Quantum free energy of scalar vibrations on the dice lattice at T = 1/2

The infinite dice lattice has sites A, B and C in each cell (r₁,r₂). The bonds are A–B, A–B(−1,0), A–B(0,−1), B–C, B–C(−1,0), B–C(0,−1) and their translates, where a bare letter means cell 0. Each site has one displacement u, with mass 1 and a pinning energy (1/2)u². Bonds have energy ½κ(u − u′)², with κ = 1 on every bond. With ħ and Boltzmann's constant 1, bound W, the excess of the quantum over the classical free energy per mode.

Bounds are rounded outwards (lower ones down, upper ones up), and the gaps between them come from the printed numbers.

W is the mean of g = T ln(sinh y/y), y = √x, over the eigenvalues x = ω² of D, the matrix of force constants. As a sum of T ln(1 + x/ν²) over Matsubara frequencies ν, g(x) has derivatives of alternating sign. The absolute entries of D map the site weights (1, 2, 1) to (10, 20, 10), at most 10 times as much, so x ≤ 10, and pinning gives x ≥ 1.

Summing the squares in a row of Dᵏ gives the diagonal of D²ᵏ.
At A and C, D²: 4² + 3×1² = 19; D⁴: 19² + 3×11² + 3×2² + 9×1² = 745; D⁶: 109² + 3×103² + 3×30² + 9×15² + 3×4² + 6×2² = 48505; D⁸: 3×935² + 745² + 3×330² + 6×169² + 3×167² + 3×88² + 6×44² + 6×6² + 6×4² + 12×2² = 3794641.
At B, D²: 7² + 6×1² = 55; D⁴: 55² + 6×11² + 6×2² = 3775; D⁶: 451² + 6×103² + 6×36² + 6×4² + 12×2² = 274975; D⁸: 3775² + 6×935² + 6×470² + 6×88² + 12×44² + 6×8² + 6×4² = 20891551.

For k = 0, 1, …, the moments mₖ = ⟨xᵏ⟩ begin 1, 5, 31, 223, 1755, 14535, 123995, 1077767. The means of (10 − x)xᵏ begin 5, 19, 87, 475, 3015, 21355. Those of (x − 1)xᵏ begin 4, 26, 192, 1532, 12780, 109460, and with both factors 14, 68, 388, 2540.

A Gauss, Radau or Lobatto rule replaces the spectrum by a few weighted nodes with the same moments up to order K, fixing none, one or both ends of x's range as nodes. The others are the roots of a polynomial that is orthogonal under the weight which vanishes at those ends. The rule integrates a Hermite interpolant of g, whose remainder has one sign, so rules with a node at 1 give lower bounds and the others upper bounds.
K = 1: Lobatto gives (5/9) g(1) + (4/9) g(10) ≈ 0.045 + 0.292, so W ≥ 0.337.
   Gauss gives g(5), so W ≤ 0.364.
K = 2: Radau gives (3/11) g(1) + (8/11) g(13/2) ≈ 0.0220 + 0.3325, so W ≥ 0.3545.
   Radau gives (25/31) g(19/5) + (6/31) g(10) ≈ 0.2291 + 0.1274, so W ≤ 0.3565.
K = 3: Lobatto gives (37/243) g(1) + (343/486) g(34/7) + (23/162) g(10) ≈ 0.01229 + 0.24993 + 0.09342, so W ≥ 0.35564.
   Gauss, from the roots of 3x² − 34x + 77, gives 0.631306 g((17 − √58)/3) + 0.368694 g((17 + √58)/3) ≈ 0.150174 + 0.205674, so W ≤ 0.35585.
K = 4: Radau, from the roots of 23x² − 284x + 742, gives (35/481) g(1) + 0.62837727 g(3.753927) + 0.29885766 g(8.5939) ≈ 0.0058736 + 0.1765691 + 0.1733397, so W ≥ 0.355782.
   Radau, from the roots of 37x² − 361x + 728, gives 0.5351886 g(2.84789) + 0.3792368 g(6.90887) + (35/409) g(10) ≈ 0.116757 + 0.182735 + 0.056310, so W ≤ 0.355802.

Gaps are relative to the last row's midpoint, W ≈ 0.356.
K | W ≥ | W ≤ | gap/W
5 | 0.3557891 | 0.3557915 | 0.00067%
6 | 0.35579001 | 0.35579031 | 8.4×10⁻⁵%
These rules and 20 exact moments took 0.05 s. The Wigner–Kirkwood series begins 5/12 − 31/360 + 223/5670 − 13/560 ≈ 0.3467. Over a range of T, K = 6 gives:
T | W ≥ | W ≤
2 | 0.102858 | 0.102859
1 | 0.198642 | 0.198643
1/2 | 0.355790 | 0.355791
1/4 | 0.552083 | 0.552106
1/8 | 0.73156 | 0.73170

Doubling the mass of every B changes the moments to 1, 23/6, 67/4, 1907/24, 6395/16, …, and K = 6 then gives 0.28319299 ≤ W′ ≤ 0.28319307. The reduced isotopic partition-function ratio r per B has ln r = 3(W − W′)/T, so 0.4355816 ≤ ln r ≤ 0.4355840, where Bigeleisen and Mayer's first-order formula gives 0.583.